Two-sided bounds on the detachment energies of CaH₃⁻

CaH₃⁻ is trigonal planar, in the yz plane with one bond along z. It has Ca–H = 2.13 Å. Ĥ is the Coulomb Hamiltonian of 6 electrons (18 more are frozen) in 7 orbitals: 4a₁′² 3e′⁴ of Hartree–Fock (RHF) in def2-TZVP, and the 4 virtual combinations closest to the ANO-RCC-MB space. Its rounded integrals define a finite-basis problem, not the continuum one. Energies are in eV, with totals counted from E(RHF) = −678.453 Eh. The Fock levels are 4a₁′ −5.17 (64% on H), 3e′ −4.18 (73% on H), 3a₂″ 6.03 (100% on Ca), 5a₁′ 10.92 (65% on Ca) and 4e′ 11.50 (74% on Ca). Percentages are uncertified weights of orbitals on sets of like atoms and, below, of vectors in excitations i → a of the RHF determinant (only the largest are listed).

ψ is the lowest of 152 ¹A₁ states (in C₂v). Bound the vertical detachment energies I₁ ≤ I₂ ≤ …, counted within each symmetry, to ²B₂ states of CaH₃ in the same orbitals, with trial spaces of up to n + 1 holes and n particles (1h, 2h1p, …) and sharp floors under higher levels. Bounds are rounded outwards. Widths are taken from the printed bounds; other table entries, intermediate steps and diagnostics use unrounded values.

As exceptions, the intervals for I + ε and comparisons between bounds come from the printed numbers. In the tables, the Ritz value θ₁ is an upper bound, and so is rounded up.

A converged Temple bound fixes ψ's energy at −0.6883. Counted from there, Ritz values θ_j are upper bounds on I_j. Let W be the Gram matrix of their residuals, with W₁₁ = σ₁². Let β_m be level m + 1, rounded down after an untimed diagonalization and proved by a Cholesky factorization, so that I_(m+1) ≥ β_m. If θ_m < β_m, the eigenvalues of the m×m matrix θ_j δ_jk − W_jk/√((β_m − θ_j)(β_m − θ_k)) are lower bounds on I₁ to I_m (Lehmann; Temple for m = 1).

²B₂ has 136 states, beginning with 90% 3e′ hole, 39% 3e′² → 5a₁′, 34% 3e′² → 4e′ and 28% 3e′² → 4e′, and β₁ = 9.49, β₂ = 10.55 and β₃ = 11.10. The bare 3e′ hole has θ = 4.175 + 0.688, and 57% of its variance is from 2h1p terms; its largest part is 17% 3e′² → 4e′. At 3h2p, θ₁ = 3.504, θ₂ = 9.778, W₁₁ = 1.673, W₂₂ = 5.111 and |W₁₂| = 0.4200. Temple gives I₁ ≥ 3.504 − 1.673/(9.49 − 3.504) ≈ 3.22. For m = 2 the diagonal is 3.504 − 1.673/7.046 = 3.27 and 9.778 − 5.111/0.772 = 3.16, and the coupling 0.4200/√(7.046×0.772) = 0.180, so I₁ ≥ 3.02 and I₂ ≥ 3.40.
space | size | ms | θ₁ | σ₁ | I₁ ≥ (m = 1) | I₁ ≥ (m = 2) | I₁ ≥ (m = 3) | I₂ without β₁
1h | 1 | 0.5 | 4.87 | 4.52 | 0.45 | – | – | –
2h1p | 14 | 0.6 | 3.98 | 3.13 | 2.19 | – | – | ≤ 10.61
3h2p | 55 | 1 | 3.51 | 1.29 | 3.22 | 3.02 | −7.34 | [3.40, 9.78]
4h3p | 105 | 2 | 3.456 | 0.510 | 3.412 | 3.418 | 3.421 | [9.06, 9.52]
5h4p | 131 | 2 | 3.4486 | 0.146 | 3.4450 | 3.4455 | 3.4457 | [9.4928, 9.4957]
At 4h3p, m = 3 is 1.3 times as tight as Temple. At 3h2p, m = 3 is 37 times looser than Temple.

The best bounds, including those from β, compare with Koopmans' theorem (ε is the Fock level, as rounded) as follows, for the distinct tabulated levels enclosed to within 2 eV:
state | largest part | I | width/I | Koopmans' −ε | I + ε
1 ²B₂ | 90% 3e′ hole | [3.4457, 3.4486] | 0.084% | 4.18 | [−0.7343, −0.7314]
2 ²B₂ | 39% 3e′² → 5a₁′ | [9.4928, 9.4957] | 0.031% | – | –